A self-gravitating Bose mixture of 3 + 3 particles with masses 1 and 3

In the 3D continuum (ħ = 1), 3 bosons A of mass 1 and 3 bosons B of mass 3 attract through −g/r, with g = 1 for AA, 9 for BB and 3 for AB. Bound the lowest energy E at zero total momentum.

Final and intermediate bounds are rounded outwards (lower ones down, upper ones up). Gaps come from the printed bounds.

1. Sharing the kinetic energy. Give like pairs k = (pᵢ − pⱼ)/2, and unlike ones, with i in A, k = xpᵢ − ypⱼ, where x + y = 1. Each k is conjugate to its pair's separation, so if the kinetic energy is Σ ak², H is a sum of hydrogen atoms, each at least −g²/(4a). Let S and S′ be each species' sum of p², and ±Q its total momentum. Then Σ k² is (3S − Q²)/4 over AA, (3S′ − Q²)/4 over BB, and 3x²S + 3y²S′ + 2xyQ² over AB. Matching the kinetic energy fixes the three a. The best x below comes from a scan.
x = 3/4: (1/6)(3S − Q²)/4 + (1/6)(3S′ − Q²)/4 + (2/9)(27S/16 + 3S′/16 + 3Q²/8) = S/2 + S′/6,
so E ≥ −(3·1²/(1/6) + 3·9²/(1/6) + 9·3²/(2/9))/4 = −3681/8 ≥ −460.2.
x = 5/6: (4/81)(3S − Q²)/4 + (16/81)(3S′ − Q²)/4 + (2/9)(25S/12 + S′/12 + 5Q²/18) = S/2 + S′/6,
so E ≥ −(3·1²/(4/81) + 3·9²/(16/81) + 9·3²/(2/9))/4 = −26487/64 ≥ −413.9.

2. Local energy. For ψ > 0, E is at least the least Hψ/ψ (Barta). Take a product of e^(−cr) over pairs, with c = μg and μ the reduced mass. Every 1/r cancels, each pair leaves −c²/(2μ), and each angle leaves −w cos θ, with w the product of the corner's two c over its mass. Maximize each triangle's three angles together. With unit vectors eᵢ along the opposite sides, taken round the triangle, Σ wᵢ cos θᵢ = w₁w₂w₃(Σ 1/wᵢ² − |Σ eᵢ/wᵢ|²)/2. Drop the square, unless one 1/w outweighs the other two: then the maximum is on a line, the two larger w less the smallest. Here c = 1/2 for AA, 27/2 for BB and 9/4 for AB, and the pairs leave −3·(1/4) − 3·(243/4) − 9·(27/8) = −1707/8.
One triangle AAA: w = 1/4, 1/4, 1/4 give at most 3·(1/4)/2 = 0.375
Nine triangles AAB: w = 9/8, 9/8, 27/16 give at most ((27/16)·(9/8)/(9/8) + (27/16)·(9/8)/(9/8) + (9/8)·(9/8)/(27/16))/2 ≤ 2.063
Nine triangles ABB: w = 81/16, 81/8, 81/8 give at most 81/8 + 81/8 − 81/16 ≤ 15.19
One triangle BBB: w = 243/4, 243/4, 243/4 give at most 3·(243/4)/2 ≤ 91.13
So E ≥ −1707/8 − 0.375 − 9·2.063 − 9·15.19 − 91.13 ≥ −460.2.

3. Product states. Any state bounds E from above, by −V²/(4T) after the best dilation, where V is its attraction and T its kinetic energy less the centre of mass's. N particles of mass m add N(1/m − 1/12)⟨p²⟩/2 to T. Clouds from e^(−ar) and e^(−br) have ⟨1/r₁₂⟩ = ab(a² + 3ab + b²)/(a + b)³, which is 5a/8 at a = b. For e^(−ar²/2) and e^(−br²/2) it's 2√(ab/(π(a + b))). T is 11/8 of an A's ⟨p²⟩ plus 3/8 of a B's.
With A in e^(−r) and B in e^(−3r), T = 11/8 + (3/8)·9 = 19/4 and V = 3·5·1/8 + 27·5·3/8 + 27·3·(1² + 3·3 + 3²)/4³ ≥ 76.546. So E ≤ −76.546²/(4·(19/4)) ≤ −308.3.
With A in e^(−r²/2) and B in e^(−9r²/2), T = 1.5·(11/8 + (3/8)·9) = 57/8 and V = (2/√π)(3·√(1/2) + 27·√(9/2) + 27·√0.9) ≥ 95.925. So E ≤ −95.925²/(4·(57/8)) ≤ −322.8.

Result: −413.9 ≤ E ≤ −322.8. Relative to the trial state's total binding, 322.8, the gaps are 42.6% (shared kinetic energy at x = 3/4), 28.2% (shared kinetic energy at x = 5/6) and 42.6% (local energy). Alone, each species' energy is at least −N²(N − 1)mg²/16 (Hall–Post), or −9/8 − 2187/8 in all, so mixing gains at least 48.3.

Second case. 3 bosons A of mass 1 and 3 bosons B of mass 3 attract through −g/r, with g = 1 for AA, 1 for BB and 1 for AB.

1. Sharing the kinetic energy.
x = 3/4: (1/6)(3S − Q²)/4 + (1/6)(3S′ − Q²)/4 + (2/9)(27S/16 + 3S′/16 + 3Q²/8) = S/2 + S′/6,
so E ≥ −(3·1²/(1/6) + 3·1²/(1/6) + 9·1²/(2/9))/4 = −153/8 ≥ −19.13.
x = 0.7: (52/225)(3S − Q²)/4 + (32/225)(3S′ − Q²)/4 + (2/9)(1.47S + 0.27S′ + 0.42Q²) = S/2 + S′/6,
so E ≥ −(3·1²/(52/225) + 3·1²/(32/225) + 9·1²/(2/9))/4 ≥ −18.65.

2. Local energy. Here c = 1/2 for AA, 3/2 for BB and 3/4 for AB, and the pairs leave −3·(1/4) − 3·(3/4) − 9·(3/8) = −51/8.
One triangle AAA: w = 1/4, 1/4, 1/4 give at most 3·(1/4)/2 = 0.375
Nine triangles AAB: w = 3/8, 3/8, 3/16 give at most 3/8 + 3/8 − 3/16 = 0.5625
Nine triangles ABB: w = 9/16, 3/8, 3/8 give at most ((9/16)·(3/8)/(3/8) + (9/16)·(3/8)/(3/8) + (3/8)·(3/8)/(9/16))/2 = 0.6875
One triangle BBB: w = 3/4, 3/4, 3/4 give at most 3·(3/4)/2 = 1.125
So E ≥ −51/8 − 0.375 − 9·0.5625 − 9·0.6875 − 1.125 = −153/8 ≥ −19.13.

3. Product states. T is 11/8 of an A's ⟨p²⟩ plus 3/8 of a B's.
With A in e^(−4r) and B in e^(−7r), T = (11/8)·16 + (3/8)·49 = 323/8 and V = 3·5·4/8 + 3·5·7/8 + 9·4·7·(4² + 3·4·7 + 7²)/11³ ≥ 48.835. So E ≤ −48.835²/(4·(323/8)) ≤ −14.76.
With A in e^(−3r²/2) and B in e^(−4r²), T = 1.5·((11/8)·3 + (3/8)·8) = 171/16 and V = (2/√π)(3·√(3/2) + 3·√4 + 9·√(24/11)) ≥ 25.916. So E ≤ −25.916²/(4·(171/16)) ≤ −15.71.

Result: −18.65 ≤ E ≤ −15.71. Relative to the trial state's total binding, 15.71, the gaps are 21.8% (shared kinetic energy at x = 3/4), 18.7% (shared kinetic energy at x = 0.7) and 21.8% (local energy). Alone, each species' energy is at least −N²(N − 1)mg²/16 (Hall–Post), or −9/8 − 27/8 in all, so mixing gains at least 11.21.

Third case. 3 bosons A of mass 1 and 3 bosons B of mass 3 attract through −g/r, with g = 2 for AA, 1 for BB and 1 for AB.

1. Sharing the kinetic energy.
x = 3/4: (1/6)(3S − Q²)/4 + (1/6)(3S′ − Q²)/4 + (2/9)(27S/16 + 3S′/16 + 3Q²/8) = S/2 + S′/6,
so E ≥ −(3·2²/(1/6) + 3·1²/(1/6) + 9·1²/(2/9))/4 = −261/8 ≥ −32.63.
x = 0.64: (1702/5625)(3S − Q²)/4 + (602/5625)(3S′ − Q²)/4 + (2/9)(1.2288S + 0.3888S′ + 0.4608Q²) = S/2 + S′/6,
so E ≥ −(3·2²/(1702/5625) + 3·1²/(602/5625) + 9·1²/(2/9))/4 ≥ −27.05.

2. Local energy. Here c = 1 for AA, 3/2 for BB and 3/4 for AB, and the pairs leave −3 − 3·(3/4) − 9·(3/8) = −69/8.
One triangle AAA: w = 1, 1, 1 give at most 3·1/2 = 1.5
Nine triangles AAB: w = 3/4, 3/4, 3/16 give at most 3/4 + 3/4 − 3/16 ≤ 1.313
Nine triangles ABB: w = 9/16, 3/8, 3/8 give at most ((9/16)·(3/8)/(3/8) + (9/16)·(3/8)/(3/8) + (3/8)·(3/8)/(9/16))/2 = 0.6875
One triangle BBB: w = 3/4, 3/4, 3/4 give at most 3·(3/4)/2 = 1.125
So E ≥ −69/8 − 1.5 − 9·1.313 − 9·0.6875 − 1.125 ≥ −29.26.

3. Product states. T is 11/8 of an A's ⟨p²⟩ plus 3/8 of a B's.
With A in e^(−2r) and B in e^(−3r), T = (11/8)·4 + (3/8)·9 = 71/8 and V = 6·5·2/8 + 3·5·3/8 + 9·2·3·(2² + 3·2·3 + 3²)/5³ = 26.517. So E ≤ −26.517²/(4·(71/8)) ≤ −19.80.
With A in e^(−5r²/2) and B in e^(−11r²/2), T = 1.5·((11/8)·5 + (3/8)·11) = 33/2 and V = (2/√π)(6·√(5/2) + 3·√(11/2) + 9·√(55/16)) ≥ 37.472. So E ≤ −37.472²/(4·(33/2)) ≤ −21.27.

Result: −27.05 ≤ E ≤ −21.27. Relative to the trial state's total binding, 21.27, the gaps are 53.4% (shared kinetic energy at x = 3/4), 27.2% (shared kinetic energy at x = 0.64) and 37.6% (local energy). Alone, each species' energy is at least −N²(N − 1)mg²/16 (Hall–Post), or −9/2 − 27/8 in all, so mixing gains at least 13.39.